Bounds on Be₄¹⁴⁺ (line with spacings R, 2R and R, R = 0.8 bohr) carried over from other molecules

Two electrons move in the continuum around fixed nuclei: Be(1), Be(2), Be(3) and Be(4) lie on a line in that order, with spacings R, 2R and R, where R = 0.8. In atomic units Ĥ = h₁ + h₂ + 1/r₁₂, with h = −∇²/2 − 4/r_Be(1) − 4/r_Be(2) − 4/r_Be(3) − 4/r_Be(4). Energies omit the nuclear repulsion, 2·16/0.8 + 16/1.6 + 2·16/2.4 + 16/3.2 ≈ 68.333. The point group is D∞h, of whose rotations about the z axis only multiples of 45° are used to sort the states. How well do certified results for other charges and sizes bound the energy E of its lowest singlet and triplet, with no new integral?

Bounds are rounded outwards (lower ones down, upper ones up), with L/κ and its weighted sum rounded down and the cost of missing charge up. Percentages come from the printed numbers.

Let another molecule have the certified lower bound L, and fit on some of these centres when enlarged κ times. Scaling gives κT − ΣZ/r + 1/r₁₂ ≥ L/κ with its charges Z, where T is the kinetic energy. Averaging over equivalent placings shares those charges out. From a library of solved molecules of comparable charge and size, a linear program picks some, with weights w that use no more repulsion than Ĥ has (Σw ≤ 1), and leave a share t = 1 − Σwκ ≥ 0 of T. If charges totalling z are missing once w is rounded down, they and tT are bounded like a hydrogenic atom, which costs z²/t for singlets and 5z²/(8t) for triplets. Then E is at least Σ wL/κ less that cost. Each row names a molecule, its charges and the centres that it is put on, and κ is the first two centres' distance here over that in the molecule (rounded up if irrational). The linear program is run with molecules of up to two, three and then four centres, and a run is left out if it closes under a tenth of the remaining gap to the direct upper bound below.

singlets of diatomics | L | κ | Z at Be(1) | Z at Be(2) | L/κ | w
Ne₂¹⁸⁺ (10, 10) on Be(1), Be(3) | −115.216 | 2.4/1.25 = 1.92 | 5 | 5 | −60.009 | 5/41
N₂¹²⁺ (7, 7) on Be(1), Be(2) | −62.137 | 0.8/1 = 0.8 | 3.5 | 3.5 | −77.672 | 23/41
F₂¹⁶⁺ (9, 9) on Be(1), Be(2) | −102.462 | 0.8/0.8 = 1 | 4.5 | 4.5 | −102.462 | 13/41
weighted sum |  | 1 | 4 | 4 | −83.3783 | 1

No charge is missing, so E ≥ −83.3783.

singlets of up to four centres | L | κ | Z at Be(1) | Z at Be(2) | L/κ | w
Li₃He⁹⁺ (3, 3, 2, 3) on Be(1), Be(2), Be(3), Be(4) | −18.365 | 0.8/1 = 0.8 | 3 | 2.5 | −22.957 | 0.444
Ne₂¹⁸⁺ (10, 10) on Be(1), Be(2) | −123.882 | 0.8/0.8 = 1 | 5 | 5 | −123.882 | 0.443
Ne₂¹⁸⁺ (10, 10) on Be(1), Be(3) | −115.216 | 2.4/1.25 = 1.92 | 5 | 5 | −60.009 | 0.089
Ne₂¹⁸⁺ (10, 10) on Be(2), Be(3) | −115.216 | 1.6/1.25 = 1.28 | 0 | 10 | −90.013 | 0.022
weighted sum |  | 0.99724 | 3.992 | 3.99 | −72.3938 | 0.998

With z = 2·0.008 + 2·0.01 and t = 0.00276, E ≥ −72.3938 − 0.4696 = −72.8634. From above, the library's best singlet trial function for this shape, that of Li₃He⁹⁺ (3, 3, 3, 2) on Be(1), Be(2), Be(3), Be(4), with κ = 0.8, has T ≤ 8.450, 1/r₁₂ ≤ 0.631 and Σ1/r ≥ 2.431 at Be(1), 3.208 at Be(2), 2.798 at Be(3) and 1.241 at Be(4), so E ≤ 8.450/0.8² + (0.631 − 4·2.431 − 4·3.208 − 4·2.798 − 4·1.241)/0.8 ≤ −34.398.

triplets of diatomics | L | κ | Z at Be(1) | Z at Be(2) | L/κ | w
Ne₂¹⁸⁺ (10, 10) on Be(1), Be(3) | −115.216 | 2.4/1.25 = 1.92 | 5 | 5 | −60.009 | 0.08
Ne₂¹⁸⁺ (10, 10) on Be(2), Be(3) | −115.216 | 1.6/1.25 = 1.28 | 0 | 10 | −90.013 | 0.062
NeO¹⁶⁺ (10, 8) on Be(1), Be(2) | −103.391 | 0.8/0.8 = 1 | 5 | 4 | −103.391 | 0.399
NC¹¹⁺ (7, 6) on Be(1), Be(2) | −54.574 | 0.8/1 = 0.8 | 3.5 | 3 | −68.218 | 0.457
weighted sum |  | 0.99756 | 3.9945 | 3.987 | −82.8102 | 0.998

With z = 2·0.0055 + 2·0.013 and t = 0.00244, E ≥ −82.8102 − 0.3507 = −83.1609.

triplets of up to four centres | L | κ | Z at Be(1) | Z at Be(2) | L/κ | w
Li₃He⁹⁺ (3, 3, 2, 3) on Be(1), Be(2), Be(3), Be(4) | −18.131 | 0.8/1 = 0.8 | 3 | 2.5 | −22.664 | 0.548
Ne₂¹⁸⁺ (10, 10) on Be(1), Be(2) | −123.845 | 0.8/0.8 = 1 | 5 | 5 | −123.845 | 0.377
Ne₂¹⁸⁺ (10, 10) on Be(2), Be(3) | −115.216 | 1.6/1.25 = 1.28 | 0 | 10 | −90.013 | 0.074
weighted sum |  | 0.91012 | 3.529 | 3.995 | −65.7704 | 0.999

With z = 2·0.471 + 2·0.005 and t = 0.08988, E ≥ −65.7704 − 6.3022 = −72.0726. From above, the library's best triplet trial function for this shape, that of Li₃He⁹⁺ (3, 3, 3, 2) on Be(1), Be(2), Be(3), Be(4), with κ = 0.8, has T ≤ 8.770, 1/r₁₂ ≤ 0.419 and Σ1/r ≥ 2.131 at Be(1), 2.841 at Be(2), 3.362 at Be(3) and 1.434 at Be(4), so E ≤ 8.770/0.8² + (0.419 − 4·2.131 − 4·2.841 − 4·3.362 − 4·1.434)/0.8 ≤ −34.613.

Solving this system directly shows the losses. In brackets is each bound's distance from the direct upper bound, relative to the ionization energy (the ion's ground energy, from a separate trial function, less this level's upper bound: −17.785 + 35.016 = 17.231 for ¹Σg⁺, −17.785 + 35.013 = 17.228 for ³Σu⁺):

spin | direct enclosure | direct, without electron repulsion | carried lower bounds | carried upper bound
singlet | [−35.016661, −35.016310] | −35.598 (3.4%) | −83.3783 (281%), −72.8634 (220%) | −34.398 (3.6%)
triplet | [−35.014011, −35.013908] | −35.535 (3.0%) | −83.1609 (279%), −72.0726 (215%) | −34.613 (2.3%)